Bazley's bounds for two electrons on a 3-sphere, with truncated Coulomb repulsion

Two electrons on the surface of a 3-sphere in ℝ⁴ have H = −½(∇₁² + ∇₂²) + V, with V = 8/(0.5 + r) along the chord r, for unit radius. E is the lowest level of symmetry ¹Fᵉ, whose states are functions of r times (ζ₁z₂ − ζ₂z₁)(ζ₁² − ζ₂²), with ζ = x + iy.

Bounds are rounded outwards (lower ones down, upper ones up). Gaps come from the printed numbers.

Write the state as f(r) times the free state with orbital momenta 1 and 3. On f, H = 9 + K + V, and means ⟨…⟩ have the weight r⁶(4 − r²)^(5/2) on [0, 2]. Here Krᵏ = ¼k(k + 12) rᵏ − k(k + 5) rᵏ⁻², so Kr² = −14 + 7r² and Kr⁴ = −36r² + 16r⁴. ⟨Krᵏ⟩ = 0 and ⟨r⟩ = μ = (65536/15015)/π ≈ 1.389328 give ⟨r²⟩ = 2, ⟨r³⟩ = (32/15)μ, ⟨r⁴⟩ = 9/2, ⟨r⁵⟩ = (256/51)μ, ⟨r⁶⟩ = 11, ⟨r⁷⟩ = (4096/323)μ, ⟨r⁸⟩ = 143/5 and ⟨r⁹⟩ = (32768/969)μ.

K has eigenfunctions f₀ = 1, f₁ = 1 − (1/2)r² and f₂ = 1 − (8/7)r² + (2/7)r⁴, at 0, 7 and 16, and ⟨f₁²⟩ = ⟨1 − r² + (1/4)r⁴⟩ = 1 − 2 + 9/8 = 1/8 and ⟨f₂²⟩ = ⟨1 − (16/7)r² + (92/49)r⁴ − (32/49)r⁶ + (4/49)r⁸⟩ = 1 − 32/7 + 414/49 − 352/49 + 572/245 = 1/35. If P projects on the first n, Schwarz's inequality gives Bazley's V ≥ P(PV⁻¹P)⁻¹P. K plus this smaller operator is an n × n matrix with all other levels untouched, so its levels are lower bounds. V⁻¹ = (0.5 + r)/8 needs
⟨f₀|0.5 + r|f₀⟩ = ⟨1/2 + r⟩ = 1/2 + μ
⟨f₀|0.5 + r|f₁⟩ = ⟨1/2 + r − (1/4)r² − (1/2)r³⟩ = 1/2 + μ − 1/2 − (16/15)μ = −(1/15)μ
⟨f₁|0.5 + r|f₁⟩ = ⟨1/2 + r − (1/2)r² − r³ + (1/8)r⁴ + (1/4)r⁵⟩ = 1/16 + (31/255)μ
⟨f₀|0.5 + r|f₂⟩ = ⟨1/2 + r − (4/7)r² − (8/7)r³ + (1/7)r⁴ + (2/7)r⁵⟩ = −(1/255)μ
⟨f₁|0.5 + r|f₂⟩ = ⟨1/2 + r − (23/28)r² − (23/14)r³ + (3/7)r⁴ + (6/7)r⁵ − (1/14)r⁶ − (1/7)r⁷⟩ = −(67/4845)μ
⟨f₂|0.5 + r|f₂⟩ = ⟨1/2 + r − (8/7)r² − (16/7)r³ + (46/49)r⁴ + (92/49)r⁵ − (16/49)r⁶ − (32/49)r⁷ + (2/49)r⁸ + (4/49)r⁹⟩ = 1/70 + (6493/237405)μ.
Normalized, V⁻¹ ≈ [[0.2362, −0.03275, −0.004029], [−0.03275, 0.2314, −0.04019], [−0.004029, −0.04019, 0.2287]], which is inverted before rounding.
n = 1 gives the level 8/(1/2 + μ) ≈ 4.234 < 7, so E − 9 ≥ 4.234.
For n = 2, inverting and adding K gives [[4.319, 0.611], [0.611, 11.408]], with lowest eigenvalue 7.8635 − √(3.5445² + 0.611²) ≈ 4.267 < 16, so E − 9 ≥ 4.266.
For n = 3, inverting and adding K gives [[4.327, 0.645, 0.190], [0.645, 11.554, 0.811], [0.190, 0.811, 20.518]], with lowest eigenvalue 4.269 < 27, so E − 9 ≥ 4.269.

Rayleigh–Ritz in the same functions gives upper bounds. Here are the bounds on E − 9, with gaps relative to V's shift of this level, about 4.27.
n | lower | upper | gap
1 | 4.234 | 4.329 | 2.2%
2 | 4.2667 | 4.2707 | 0.094%
4 | 4.26937 | 4.26953 | 0.0037%
8 | 4.2695009 | 4.2695037 | 6.6×10⁻⁵%
16 | 4.269503486 | 4.269503508 | 5.2×10⁻⁷%
32 | 4.26950350735 | 4.26950350744 | 2.1×10⁻⁹%
Altogether 13.26950350735 ≤ E ≤ 13.26950350744.